Anisotropic chiral Rabi model with a Stark term and a Kerr term: which of two sectors lies lower

A doublet (σz = ±1, σ₊ = σ₋† = |↑⟩⟨↓|) couples to untruncated oscillators a and b. In units of a's quantum,
H = a†a + b†b + σz − 0.25σz a†a + 0.1a†²a² + 0.8(aσ₊ + a†σ₋) + 0.4(b†σ₊ + bσ₋).
E₁ is the lowest energy among the states that H connects to |0,0,↓⟩ (no quanta in a, none in b), and E₂ the same for |0,0,↑⟩. Enclose E₂ − E₁.

Bounds are rounded outwards (lower ones down, upper ones up), and pivots are rounded down. Gaps come from the printed numbers.

First sector. aσ₊ annihilates |0,0,↓⟩, and b†σ₊ and a†σ₋ alternately generate |0,0,↓⟩, |0,1,↑⟩, |1,1,↓⟩, |1,2,↑⟩, |2,2,↓⟩, …. In this chain d(n) = ⟨n|H|n⟩ and β(n) = ⟨n−1|H|n⟩², counting sites from 0.
|j,j,↓⟩: d(2j) = j + j − 1 + 0.25j + 0.1j(j−1) = 0.1j² + 2.15j − 1, β(2j) = 0.64j.
|j,j+1,↑⟩: d(2j+1) = j + (j+1) + 1 − 0.25j + 0.1j(j−1) = 0.1j² + 1.65j + 2, β(2j+1) = 0.16(j+1).
Thus d = −1, 2, 1.25, 3.75, 3.7, 5.7, 6.35, 7.85, … and β = 0, 0.16, 0.64, 0.32, 1.28, 0.48, 1.92, 0.64, ….

Second sector. bσ₋ annihilates |0,0,↑⟩, and a†σ₋ and b†σ₊ alternately generate |0,0,↑⟩, |1,0,↓⟩, |1,1,↑⟩, |2,1,↓⟩, |2,2,↑⟩, ….
|j,j,↑⟩: d(2j) = j + j + 1 − 0.25j + 0.1j(j−1) = 0.1j² + 1.65j + 1, β(2j) = 0.16j.
|j+1,j,↓⟩: d(2j+1) = (j+1) + j − 1 + 0.25(j+1) + 0.1j(j+1) = 0.1j² + 2.35j + 0.25, β(2j+1) = 0.64(j+1).
Thus d = 1, 0.25, 2.75, 2.7, 4.7, 5.35, 6.85, 8.2, … and β = 0, 0.64, 0.16, 1.28, 0.32, 1.92, 0.48, 2.56, ….

In the first sector, ψ = (20, −3, 1) has Σψ² = 410 and Σdψ² = −400 + 18 + 1.25 = −380.75, and the links subtract 2(60√0.16 + 3√0.64) ≥ 52.8, so ⟨H⟩ ≤ (−380.75 − 52.8)/410 ≤ −1.057. For any weight q > 0, a link can lower the energy by at most qψ(n)² + (β/q)ψ(n−1)², by a completed square. So H ≥ diag R, with R(n) = d(n) − q(n) − β(n+1)/q(n+1) and q(0) = 0. In the second sector, q(2j) = 1.25j and q(2j+1) = 1.25(j+1) give
R(2j) = 0.1j² + 1.65j + 1 − 1.25j − 0.512 = 0.1j² + 0.4j + 0.488,
R(2j+1) = 0.1j² + 2.35j + 0.25 − 1.25(j+1) − 0.128 = 0.1j² + 1.1j − 1.128.
Beyond site 3, R(n) ≥ R(5) = 1.472 ≥ x = −0.304, so there the pivots of H − x, eliminated inwards by p(n) = d(n) − x − β(n+1)/p(n+1), are at least q(n). From q(4) = 2.5, rounding down:
p(3): 3.004 − 0.32/2.5 → 2.876
p(2): 3.054 − 1.28/2.876 → 2.608
p(1): 0.554 − 0.16/2.608 → 0.492
p(0): 1.304 − 0.64/0.492 → 0.003
All are positive, so E₂ ≥ −0.304 > −1.057 ≥ E₁.

Conversely, for E₂, ψ = (12, −20, 3, −1) has Σψ² = 554 and Σdψ² = 144 + 100 + 24.75 + 2.7 = 271.45, and the links subtract 2(240√0.64 + 60√0.16 + 3√1.28) ≥ 438.78, so ⟨H⟩ ≤ (271.45 − 438.78)/554 ≤ −0.302. For E₁, q(2j) = 2j and q(2j+1) = 2(j+1) give
R(2j) = 0.1j² + 2.15j − 1 − 2j − 0.08 = 0.1j² + 0.15j − 1.08,
R(2j+1) = 0.1j² + 1.65j + 2 − 2(j+1) − 0.32 = 0.1j² − 0.35j − 0.32.
Beyond site 3, R(n) ≥ R(5) = −0.62 ≥ x = −1.059, and from q(4) = 4:
p(3): 4.809 − 1.28/4 → 4.489
p(2): 2.309 − 0.32/4.489 → 2.237
p(1): 3.059 − 0.64/2.237 → 2.772
p(0): 0.059 − 0.16/2.772 → 0.001
Hence 0.753 ≤ E₂ − E₁ ≤ −0.302 + 1.059 = 0.757.

With more digits, and the two gaps' sum relative to the splitting of about 0.755:
last site kept | E₁ | E₂ | both gaps/splitting | decided | time
1 | [−1.0585, −1.0524] | [−0.352, −0.258] | 0.13 | yes | 6 ms
2 | [−1.05776, −1.05754] | [−0.3039, −0.2962] | 0.010 | yes | 4 ms
3 | [−1.057730, −1.057716] | [−0.30267, −0.30234] | 4.6e-4 | yes | 5 ms
4 | [−1.05772737, −1.05772717] | [−0.302521, −0.302502] | 2.5e-5 | yes | 5 ms
So 0.755206 ≤ E₂ − E₁ ≤ 0.755226 from the last row, against 1.25 without the coupling. The last row's upper states have ⟨a†a⟩ ≈ 0.00265, ⟨b†b⟩ ≈ 0.0230 and ⟨σz⟩ ≈ −0.959, against ⟨a†a⟩ ≈ 0.734, ⟨b†b⟩ ≈ 0.0192 and ⟨σz⟩ ≈ −0.429 (uncertified).

With the couplings scaled by λ:
λ | E₂ − E₁
0.25 | [1.19, 1.20]
0.5 | [1.07, 1.08]
0.75 | [0.922, 0.923]
1 | [0.755, 0.756]
1.25 | [0.585, 0.586]
1.5 | [0.420, 0.421]
2 | [0.118, 0.119]